Certifying the spin gap of a ring of 9 sites with bonds to first and second neighbours in the Hubbard model

The nine sites have one orbital each, and the 18 bonds are 1–2–…–9, 1–3, 1–8, 1–9, 2–4, 2–9, 3–5, 4–6, 5–7, 6–8 and 7–9. The Hamiltonian is H = −t Σ hᵢⱼ + U Σ nᵢ↑nᵢ↓, where hᵢⱼ = Σσ (c†ᵢσ cⱼσ + h.c.) hops along a bond. Here t = 1 and U = 8, so energies are in units of t.

For seven electrons in this finite lattice model, E(S) is the lowest energy with total spin S. Which spin lies lowest, and by how much?

Bounds are rounded outwards (lower ones down, upper ones up, after a tiny safety margin that can shift even round values). Gaps and percentages come from the rounded numbers.

The one-electron levels are −4, −1.879 (twice), 0.347 (twice), 1.532 (twice) and 2 (twice), so seven free electrons leave an open shell, with one in the two orbitals at 0.347.

S | multiplets | free electrons | E(S) ≤ (numerical eigenvector)
1/2 | 6,048 | −15.17 | −9.131
3/2 | 3,780 | −12.94 | −8.204
5/2 | 720 | −9.53 | −6.501
7/2 | 36 | −4.00 | −3.999

The trial states suggest Δ = E(3/2) − E(1/2) ≈ 0.927, but a positive lower bound on Δ needs a lower bound on E(3/2) above −9.131. We minimize ⟨H⟩ over moments for which ⟨A†B⟩ is a positive semidefinite matrix, and verify the dual solution in interval arithmetic. The sector enters as ⟨A†Z⟩ = 0 for Z = Σnᵢ − 7 and the total Sᶻ − S and S⁺, which annihilate a multiplet's top state. Operators that lead to an impossible sector are set to annihilate the state. Moments are averaged over the 18 permutations of the sites that preserve H. Rung 0 draws A and B from 1, cᵢσ, nᵢ, nᵢ↑nᵢ↓, cᵢ↑cᵢ↓ and the spins Sᵢ, and each later rung adds a family, all together with adjoints, spin-rotated images and i ↔ j.

rung | added | moments | seconds | E(1/2) ≥ | E(3/2) ≥ | Δ ≥ | Δ ≤
0 | – | 43 and 43 | 0.08 | −15.171 | −12.944 | −3.813 | 6.967
1 | nᵢ↓cᵢ↑ on the 9 sites | 59 and 59 | 0.1 | −10.771 | −9.804 | −0.673 | 2.567
2 | Sᶻᵢcⱼ↑ + S⁻ᵢcⱼ↓ on the 18 bonds | 197 and 197 | 0.5 | −9.816 | −9.056 | 0.075 | 1.612
3 | Sᶻᵢcₖ↑ + S⁻ᵢcₖ↓ on the 18 pairs i, k two bonds apart | 443 and 443 | 2.8 | −9.647 | −8.875 | 0.256 | 1.443
4 | three-site density matrices, ρ ⪰ 0 on the 36 connected triples | 717 and 717 | 5.4 | −9.614 | −8.810 | 0.321 | 1.410
5 | nᵢcⱼ↑ on the 18 bonds | 952 and 952 | 15 | −9.564 | −8.715 | 0.416 | 1.360
6 | Sᶻᵢ(nⱼ↓ − ½)cⱼ↑ + S⁻ᵢ(nⱼ↑ − ½)cⱼ↓ on the 18 bonds | 1297 and 1297 | 35 | −9.412 | −8.570 | 0.561 | 1.208
7 | c†c and cc on all 36 pairs (the D, Q and G conditions) | 1486 and 1486 | 48 | −9.404 | −8.523 | 0.608 | 1.200

Rung 2 is the first to prove Δ > 0, and the last bracket is 64% as wide as the expected gap. For the other spins, rung 1 without the condition on S⁺ gives E(S) ≥ −7.827 for all S ≥ 5/2. So the ground state is a doublet, and these bounds put every other spin at least 0.608 higher. The differences of each rung's two lower bounds, 0.967, 0.760, 0.772, 0.804, 0.849, 0.842 and 0.881 from rung 1 on, are only estimates. At rung 7, a rotation-invariant mixture with only ⟨S²⟩ ≥ 15/4 has 679 moments and gives E(3/2) ≥ −9.108, a loss of 0.585. Keeping Sᶻ = 3/2 but dropping the condition on S⁺ gives −8.523, with no loss at these digits.

Some uncertified moments at rung 7, beside the symmetry-averaged trial states', are:

moment | S = 1/2, optimum | S = 1/2, trial | S = 3/2, optimum | S = 3/2, trial
⟨Sᶻ₁⟩ | 0.056 | 0.056 | 0.167 | 0.167
⟨h₁₂⟩ | 0.678 | 0.705 | 0.502 | 0.489
⟨h₁₃⟩ | 0.651 | 0.607 | 0.663 | 0.654
electrons per orbital at −4.000 | 1.804 | 1.788 | 1.768 | 1.763
electrons per orbital at −1.879 | 1.650 | 1.668 | 1.395 | 1.373
electrons per orbital at 0.347 | 0.654 | 0.586 | 0.854 | 0.855
electrons per orbital at 1.532 | 0.181 | 0.210 | 0.242 | 0.246
electrons per orbital at 2.000 | 0.112 | 0.141 | 0.124 | 0.145

For other values of U the first rungs give these lower bounds on Δ.

U | E(1/2) ≤ | E(3/2) ≤ | difference | rung 1 | rung 2 | rung 3 | rung 4 | rung 5 | rung 6 | rung 7
−8 | −31.060 | −25.426 | 5.634 | 4.039 | 4.283 | 4.512 | 4.643 | 4.862 | 4.935 | 5.167
−2 | −18.172 | −15.469 | 2.703 | 2.121 | 2.220 | 2.320 | 2.370 | 2.460 | 2.483 | 2.643
1 | −13.919 | −11.913 | 2.006 | 1.752 | 1.874 | 1.918 | 1.932 | 1.950 | 1.957 | 1.991
2 | −12.832 | −11.043 | 1.789 | 1.208 | 1.481 | 1.558 | 1.592 | 1.632 | 1.656 | 1.734
4 | −11.122 | −9.723 | 1.399 | 0.328 | 0.826 | 0.951 | 0.996 | 1.056 | 1.129 | 1.227
16 | −7.594 | −6.980 | 0.614 | −1.242 | −0.396 | −0.179 | −0.067 | 0.032 | 0.248 | 0.276